Two coupled potential curves

(a) A particle on the line with two internal states has H = −d²/dx² + [[V₁, C], [C, V₂]] (ħ²/2m = 1), with V₁ = 4x² + 2x, V₂ = x² − 4x + 1 and C = 5x. Enclose its lowest energy E₀.
(b) As in (a), with V₁ = 4x² + 4x.

Bounds are rounded outwards (lower ones down, upper ones up). Gaps and percentages come from the rounded numbers as printed.

(a) Each channel obeys −d²/dx² ≥ W′ − W² with a W of its own. So with Uᵢ = Vᵢ + Wᵢ′ − Wᵢ², H ≥ E if U₁ > E and (U₁ − E)(U₂ − E) ≥ C² everywhere.

Take W₁ = W₂ = 2x/3 − 4/3, and E = −13/2. Then
  U₁ − E = 32x²/9 + 34x/9 + 97/18 = (32/9)(x + 17/32)² + 421/96
  U₂ − E = 5x²/9 − 20x/9 + 115/18
  (U₁ − E)(U₂ − E) − C² = 160x⁴/81 − 470x³/81 − 415x²/54 + 985x/81 + 11155/324 = (x − 11/4)²[(160/81)(x + 41/32)² + 841/864] + (x − 211/144)² + 8255/20736
so E₀ ≥ −13/2 = −6.5.

Take W₁ = x/6 − 1/2 and W₂ = 5x/6 − 2, and E = −19/3. Then
  U₁ − E = 143x²/36 + 13x/6 + 25/4 = (143/36)(x + 3/11)² + 131/22
  U₂ − E = 11x²/36 − 2x/3 + 25/6
  (U₁ − E)(U₂ − E) − C² = 1573x⁴/1296 − 143x³/72 − 3449x²/432 + 175x/36 + 625/24 = (1573/1296)(x² − 9x/11 − 4)² + (74/81)(x − 27/16)² + 41683/10368
so E₀ ≥ −19/3 > −6.334.

Upper bound. Put exp(−a(x − bᵢ)²/2) in channel i, with overlap exp(−a(b₁ − b₂)²/4). For a = 1, b₁ = 9/4 and b₂ = 5/2, the channels' energies are 1/2 + 2 + 99/4 = 109/4 and 1/2 + 1/2 − 11/4 = −7/4, and their coupling is 95e^(−1/64)/8. So E₀ ≤ 51/4 − √((29/2)² + 9025e^(−1/32)/64) < −5.875.

So −6.334 ≤ E₀ ≤ −5.875, a gap of 42% of the height above the lower adiabatic curve's minimum (1.09). Numerically (uncertified) E₀ ≈ −5.8897. On the same scale the lower bounds −6.500 and −6.334 miss it by 56% and 41%, and the upper by 1.3%.

(b) Take W₁ = W₂ = x/2 − 1, and E = −25/4. Then
  U₁ − E = 15x²/4 + 5x + 23/4 = (15/4)(x + 2/3)² + 49/12
  U₂ − E = 3x²/4 − 3x + 27/4
  (U₁ − E)(U₂ − E) − C² = 45x⁴/16 − 15x³/2 − 83x²/8 + 33x/2 + 621/16 = (45/16)(x² − 4x/3 − 17/6)² + (9/16)(x − 38/9)² + 3575/576
so E₀ ≥ −25/4 = −6.25.

Take W₁ = −1/3 and W₂ = 2x/3 − 5/3, and E = −6. Then
  U₁ − E = 4x² + 4x + 53/9 = 4(x + 1/2)² + 44/9
  U₂ − E = 5x²/9 − 16x/9 + 44/9
  (U₁ − E)(U₂ − E) − C² = 20x⁴/9 − 44x³/9 − 752x²/81 + 736x/81 + 2332/81 = (x + 5/4)²[(20/9)(x − 47/20)² + 67/810] + (x − 74/27)² + 92093/46656
so E₀ ≥ −6.

For a = 1, b₁ = 9/4 and b₂ = 5/2, the channels' energies are 1/2 + 2 + 117/4 = 127/4 and 1/2 + 1/2 − 11/4 = −7/4, and their coupling is 95e^(−1/64)/8. So E₀ ≤ 15 − √((67/4)² + 9025e^(−1/32)/64) < −5.426.

So −6.000 ≤ E₀ ≤ −5.426, a gap of 53% of the height above the lower adiabatic curve's minimum (1.08). Numerically (uncertified) E₀ ≈ −5.4425. On the same scale the lower bounds −6.250 and −6.000 miss it by 75% and 52%, and the upper by 1.5%.